Quantum free energy of a quartic–sextic well at T = 1/2

With ħ and Boltzmann's constant 1, H = p²/2 + V on the whole line, and V = (1/4)x⁶ + (1/4)x⁴ + (1/2)x². Bound F = −T ln Z, where Z = tr e^(−H/T).

Bounds are rounded outwards (lower ones down, upper ones up), and the gaps between them come from the printed numbers, unless stated otherwise.

Take a Gaussian state centred at 0 with variances 2/7 in x and 1 in p. By Wick, ⟨x⁶⟩ = 120/343, ⟨x⁴⟩ = 12/49 and ⟨x²⟩ = 2/7, so ⟨H⟩ = 1/2 + 30/343 + 3/49 + 1/7 = 543/686. The variances' product is (n + ½)² = 2/7, and that Bose occupation n gives the entropy S = (n + 1)ln(n + 1) − n ln n ≈ 0.1513. Any state has ⟨H⟩ − TS ≥ F (Gibbs–Bogoliubov), so F ≤ 0.7159.

Oscillator states |n⟩ of frequency 9/5 have ⟨H⟩ ≈ 0.10717n³ + 0.27649n² + 1.5079n + 0.72713, whose lowest values are 0.727, 2.619, 5.706, 10.633, 18.041. By Peierls's inequality their Boltzmann factors sum to at most Z, so all those with n ≤ 39 together give F ≤ 0.7159.

From below, V = (15/16)x² − 1/8 + P with P = ((1/4)x² + 1/2)(x² − 1/2)² ≥ 0. Dropping P lowers every level, and leaves a harmonic well with floor −1/8 and ω² = 15/8. The floor plus T ln(2 sinh(ω/2T)), about −0.1250 + 0.6512, gives F ≥ 0.5262.

Golden–Thompson, tr e^(A+B) ≤ tr e^A e^B, puts F above its classical value: Z ≤ √(T/2π) ∫e^(−V/T). The first factor is 0.2821, and interval arithmetic puts the integral at most 1.388, so F ≥ 0.4688. Keeping ω²x²/2 with the kinetic energy, for ω = 3/2, Mehler's kernel gives Z ≤ √(ω/(2π sinh(ω/T))) ∫exp((κx² − V)/T) with κ = ω²/2 − Tω tanh(ω/2T) ≈ 0.4461. The first factor is 0.15437, and with κ unrounded the integral is at most 1.76501, so F ≥ 0.6501.

Jensen's inequality for paths about their centroid (Feynman–Hibbs) smears V with variance 1/(12T) = 1/6 into (1/4)x⁶ + (7/8)x⁴ + (17/16)x² + 35/288. The same formula then bounds Z from below, with an integral of at least 0.8094, so F ≤ 0.7385. Binding paths to their centroid with frequency ω = 2 (Feynman–Kleinert) cuts the variance to v = (T/ω²)(u coth u − 1) ≈ 0.13433, where u = ω/2T, and adds T ln(sinh u/u) − ω²v/2 ≈ 0.02895. The potential is then about 0.25x⁶ + 0.7537x⁴ + 0.9045x² + 0.1187. Unrounded, it gives an integral of at least 0.8634, so F ≤ 0.7062.

Another split, picked for its gap in a larger basis, is V = (41/12)x² − 325/108 + P with P = ((1/4)x² + 13/12)(x² − 5/3)². Now keep P, and let Π project on the harmonic well's lowest states. The levels of ΠHΠ bound F from above. Replacing P by the smaller PΠ(ΠPΠ)⁻¹ΠP (Bazley–Fox) bounds it from below, and changes only finitely many harmonic levels, so the rest sum exactly. Gaps are relative to the estimated mean energy above V's minimum, Δ ≈ 0.764.
states | F ≥ | F ≤ | gap/Δ | time
2 | 0.662 | 0.789 | 17% | <0.01 s
4 | 0.6929 | 0.6992 | 0.82% | <0.01 s
6 | 0.6949 | 0.6969 | 0.26% | <0.01 s
8 | 0.69508 | 0.69542 | 0.045% | <0.01 s
12 | 0.695185 | 0.695206 | 0.0027% | <0.01 s
16 | 0.6951886 | 0.6951895 | 0.00012% | <0.01 s
With 8 states the first levels lie in [0.7105, 0.7109], [2.445, 2.448], [4.737, 4.746], [7.46, 7.51], [10.56, 10.75]. With the first split, 12 states would leave an unrounded gap of 0.053% of Δ.

These are the bounds on F over a range of temperatures, with each simple method's parameters chosen anew.
T | harmonic: F ≥ | classical: F ≥ | Mehler: F ≥ | 16 states | Gaussian: F ≤ | Peierls: F ≤ | Hibbs: F ≤ | Kleinert: F ≤
2 | −0.732 | −0.351 | −0.264 | [−0.225, −0.223] | −0.106 | −0.152 | −0.219 | −0.221
1 | 0.266 | 0.367 | 0.490 | [0.532, 0.533] | 0.578 | 0.566 | 0.545 | 0.539
1/2 | 0.526 | 0.468 | 0.650 | [0.695, 0.696] | 0.716 | 0.716 | 0.739 | 0.707
1/4 | 0.566 | 0.384 | 0.656 | [0.710, 0.711] | 0.727 | 0.728 | 0.935 | 0.726
1/8 | 0.568 | 0.270 | 0.638 | [0.710, 0.711] | 0.727 | 0.727 | 2.199 | 0.727